9 to 84 fermions held together by anharmonic springs in two dimensions

N identical fermions move in the two-dimensional continuum at zero total momentum, with H = Σpᵢ²/2m + Σv(rᵢⱼ) over all pairs and v(r) = r² + 0.1 r⁴. Units are ħ = m = 1. They have four spin states. Bound the bottom E of the spectrum when these hold 3 + 2 + 2 + 2, 5 + 5 + 5 + 4, 6 + 6 + 6 + 6 or 21 + 21 + 21 + 21 particles.

Bounds are rounded outwards (lower ones down, upper ones up), with each boson energy in the summary rounded up. Gaps come from the printed numbers.

Pairs. At zero total momentum H is the sum over pairs of ap² + v with a = 2/N (Hall–Post), so an even pair is above that operator's lowest even level, and an odd pair above its lowest odd one. Even pairs outnumber odd ones by at most Σ(column − row) over the Young diagram whose columns are the spin populations.
Stars. H is also half the sum, over each choice of a central particle, of the others moving independently around it in ap² + v with a = 1/(N − 1) (Lévy-Leblond). They must fill its levels by Pauli's rule. Let Fₙ be the sum of the lowest n states; labels such as 1p count the levels within a partial wave. A spin state with n particles then contributes [(N − n)Fₙ + nFₙ₋₁]/2.
Upper bounds come from determinants of oscillator orbitals, the lowest being exp(−r²/2s), filled in the order x, y, xx, xy, …. With Q quanta, their internal kinetic energy is (Q + (N − 1))/2s, and their potential energy is a sum of Talmi integrals Iₖ, the means of v in the densities r²ᵏ exp(−r²/2s). As v is convex in r², any tangent α + λr² lies below it, and that solvable problem bounds E from the same side (envelope theory).

N = 3 + 2 + 2 + 2. At a = 2/9 the even and odd levels are at least 0.983 and 2.003. The diagram gives 6, so at least 15 of the 36 pairs are odd, and E ≥ 21 × 0.983 + 15 × 2.003 ≥ 50.68. At a = 1/8 the lowest states are at or above 0.730 (1s) and 1.482 (1p ×2), so E ≥ 3 F₃ + 12 F₂ + 3 F₁ = 3 × 3.694 + 12 × 2.212 + 3 × 0.730 ≥ 39.81. The determinant has Q = 5 and ⟨H⟩ = 6.5/s + (75/4)I₀ + 12I₁ + (21/4)I₂. At s = 0.211, I₀, I₁, … ≈ 0.4576, 0.9509, 1.480, so ⟨H⟩ ≈ 30.81 + 27.76 and E ≤ 58.57. The tangent at r = 0.846 has α ≈ −0.05122 and λ ≈ 1.143, so E ≥ 36α + 13√(18λ) ≥ 57.12.

N = 5 + 5 + 5 + 4. At a = 2/19 the even and odd levels are at least 0.668 and 1.355. The diagram gives −9, so at least 90 of the 171 pairs are odd, and E ≥ 81 × 0.668 + 90 × 1.355 ≥ 176.0. At a = 1/18 the lowest states are at or above 0.481 (1s), 0.973 (1p ×2) and 1.475 (1d ×2), so E ≥ 21 F₅ + 15 F₄ + 2 F₃ = 21 × 5.377 + 15 × 3.902 + 2 × 2.427 ≥ 176.3. The determinant has Q = 22 and ⟨H⟩ = 20/s + (117/2)I₀ + (131/2)I₁ + (53/4)I₂ + 18I₃ + (63/4)I₄. At s = 0.146, I₀, I₁, … ≈ 0.3091, 0.6352, 0.9783, 1.339, 1.716, so ⟨H⟩ ≈ 137.0 + 123.8 and E ≤ 260.8. The tangent at r = 0.823 has α ≈ −0.045877 and λ ≈ 1.1355, so E ≥ 171α + 40√(38λ) ≥ 254.9.

N = 6 + 6 + 6 + 6. At a = 1/12 the even and odd levels are at least 0.593 and 1.200. The diagram gives −24, so at least 150 of the 276 pairs are odd, and E ≥ 126 × 0.593 + 150 × 1.200 ≥ 254.7. At a = 1/23 the lowest states are at or above 0.425 (1s), 0.858 (1p ×2), 1.299 (1d ×2) and 1.307 (2s), so E ≥ 36 F₆ + 12 F₅ = 36 × 6.046 + 12 × 4.739 ≥ 274.5. The determinant has Q = 32 and ⟨H⟩ = 27.5/s + 84I₀ + 108I₁ + 12I₂ + 36I₃ + 36I₄. At s = 0.131, I₀, I₁, … ≈ 0.2757, 0.5652, 0.8684, 1.185, 1.516, so ⟨H⟩ ≈ 209.9 + 191.9 and E ≤ 401.8. The tangent at r = 0.807 has α ≈ −0.0424125 and λ ≈ 1.13025, so E ≥ 276α + 55√(48λ) ≥ 393.4.

N = 21 + 21 + 21 + 21. At a = 1/42 the even and odd levels are at least 0.3132 and 0.6308. The diagram gives −714, so at least 2100 of the 3486 pairs are odd, and E ≥ 1386 × 0.3132 + 2100 × 0.6308 ≥ 1758. At a = 1/83 the lowest states are at or above 0.2218 (1s), 0.4460 (1p ×2), 0.6724 (1d ×2), 0.6746 (2s), 0.9009 (1f ×2), 0.9053 (2p ×2), 1.1316 (1g ×2), 1.1380 (2d ×2), 1.1402 (3s), 1.3642 (1h ×2), 1.3727 (2f ×2) and 1.3769 (3p ×2), so E ≥ 126 F₂₁ + 42 F₂₀ = 126 × 20.6526 + 42 × 19.2757 ≥ 3411. The determinant has Q = 280 and ⟨H⟩ = 181.5/s + ⟨V⟩. At s = 0.07, ⟨H⟩ ≈ 2593 + 2363 and E ≤ 4956. The tangent at r = 0.797 has α ≈ −0.04035 and λ ≈ 1.127, so E ≥ 3486α + 363√(168λ) ≥ 4854.

Summary. The first bound puts every pair in the even level. The gap is between the best lower bound and the upper one, relative to the trial state's kinetic energy.
N | no Pauli rule | parity | stars | envelope | upper bound | gap
3 + 2 + 2 + 2 | 35.38 | 50.68 | 39.81 | 57.12 | 58.57 | 4.7% (envelope)
5 + 5 + 5 + 4 | 114.2 | 176.0 | 176.3 | 254.9 | 260.8 | 4.3% (envelope)
6 + 6 + 6 + 6 | 163.6 | 254.7 | 274.5 | 393.4 | 401.8 | 4.0% (envelope)
21 + 21 + 21 + 21 | 1091 | 1758 | 3411 | 4854 | 4956 | 3.9% (envelope)
Subtracting the energy of a Gaussian state of as many bosons proves that antisymmetry costs at least 57.12 − 35.42 = 21.70 for N = 9, 254.9 − 114.4 = 140.5 for N = 19, 393.4 − 163.8 = 229.6 for N = 24 and 4854 − 1092 = 3762 for N = 84.